The mixture A₁₀B₃ in a one-dimensional trap, with Gaussian forces

Ten bosons A of mass 4 and three bosons B of mass 3 move in ℝ, each with p²/2m + ½mx² (ħ = ω = 1). A pair at distance r has V = exp(−r²) for AA, V = −1.5 exp(−r²) for AB and V = −exp(−r²) for BB. E is the ground-state energy.

Bounds, including those on the pairs' levels, are rounded outwards (lower ones down, upper ones up). The gap and percentages come from the printed numbers.

The total mass is 40 + 9 = 49. Post's identity makes H − 1/2 a sum of pair terms ½wp² + ½kr² + V, with k = mm′/49 and w = (m + m′)²/(49mm′). Bazley's projection certifies their levels.
pair | number | k | w | √(wk) | first order | level ≥
AA | 45 | 16/49 | 4/49 | 0.16327 | 0.0816 + 0.8165 | 0.6045
AB | 30 | 12/49 | 1/12 | 0.14286 | 0.0714 − 1.1921 | −1.2544
BB | 3 | 9/49 | 4/49 | 0.1224 | 0.0612 − 0.7746 | −0.8028
So E ≥ 0.5 + 45 × 0.6045 − 30 × 1.2544 − 3 × 0.8028 = −12.3379.

The internal kinetic energy of A₁₀ and B₃ can be reshared, since any normalized mix of pᵢ − P/N, pⱼ − P′/N′ and two species' relative momentum is conjugate to r, with P and P′ their total momenta. A share s from N bosons of total mass M gives like pairs w = 4s/M, and n unlike pairs √w = Σ√(s(N − 1)²/Mn) + √((M + M′)²/49MM′n). A gives 0.56 (was 40/49) to AA and 0.44 (was 9/49) to AB; B gives 0.83 (was 40/49) to AB and 0.17 (was 9/49) to BB (0.24 s to optimize).
pair | w, rounded down | √(wk) | first order | level ≥
AA | 0.56 × 1/10 ≥ 0.056000 | 0.1352 | 0.0676 + 0.8409 | 0.5815
AB | [√(0.44 × 27/400) + √(0.83 × 2/135) + √(49/10800)]² ≥ 0.12290 | 0.17349 | 0.0867 − 1.1476 | −1.2054
BB | 0.17 × 4/9 ≥ 0.075555 | 0.1178 | 0.0589 − 0.7805 | −0.8098
Now E ≥ 0.5 + 45 × 0.5815 − 30 × 1.2054 − 3 × 0.8098 = −11.9239.

From above take exp(−½Σar²), with a = 0.017 for AA, 0.67 for AB and 0.55 for BB. A pair has ⟨r²⟩ = (1/2)R and ⟨exp(−r²)⟩ = (1 + R)^(−1/2), where R is its resistance in a network of conductances a. Modes within A have stiffness 10 × 0.017 + 3 × 0.67 = 2.18 and within B have stiffness 10 × 0.67 + 3 × 0.55 = 8.35. Energies are rounded up.
pair | R | (1/4)a(1/m + 1/m′) | (1/4)kR | ⟨V⟩ | all such pairs
AA | 2/2.18 ≈ 0.9174 | 0.0022 | 0.0749 | 0.7222 | 35.9685
AB | (9/10)/2.18 + (2/3)/8.35 + 1/20.10 ≈ 0.5424 | 0.0978 | 0.0333 | −1.2077 | −32.2980
BB | 2/8.35 ≈ 0.2395 | 0.0917 | 0.0110 | −0.8982 | −2.3865
With the centre of mass, E ≤ 1.7840.

So −11.9239 ≤ E ≤ 1.7840. The gap 13.7079 is 19% of the trial state's Σ|⟨V⟩| = 71.4, and resharing closed 3% of Post's. Gaussians of the unrounded widths overshoot the reshared levels by totals of 10.3887 for AA, 2.6293 for AB and 0.0044 for BB, leaving 0.6855 for the trial state's extra kinetic energy and rounding. Attraction wins, as E is below the free 6.5. Without the trap this state has internal energy −3.118 or less, so some of the atoms bind by themselves.

Changing only AB gives:
V for AB | A's share to AB | Post | reshared | upper
1.5 exp(−r²) | 0.26 | 42.766 | 42.829 | 59.909
−0.75 exp(−r²) | 0.3 | 8.119 | 8.219 | 19.196
−3 exp(−r²) | 0.6 | −54.338 | −53.095 | −36.370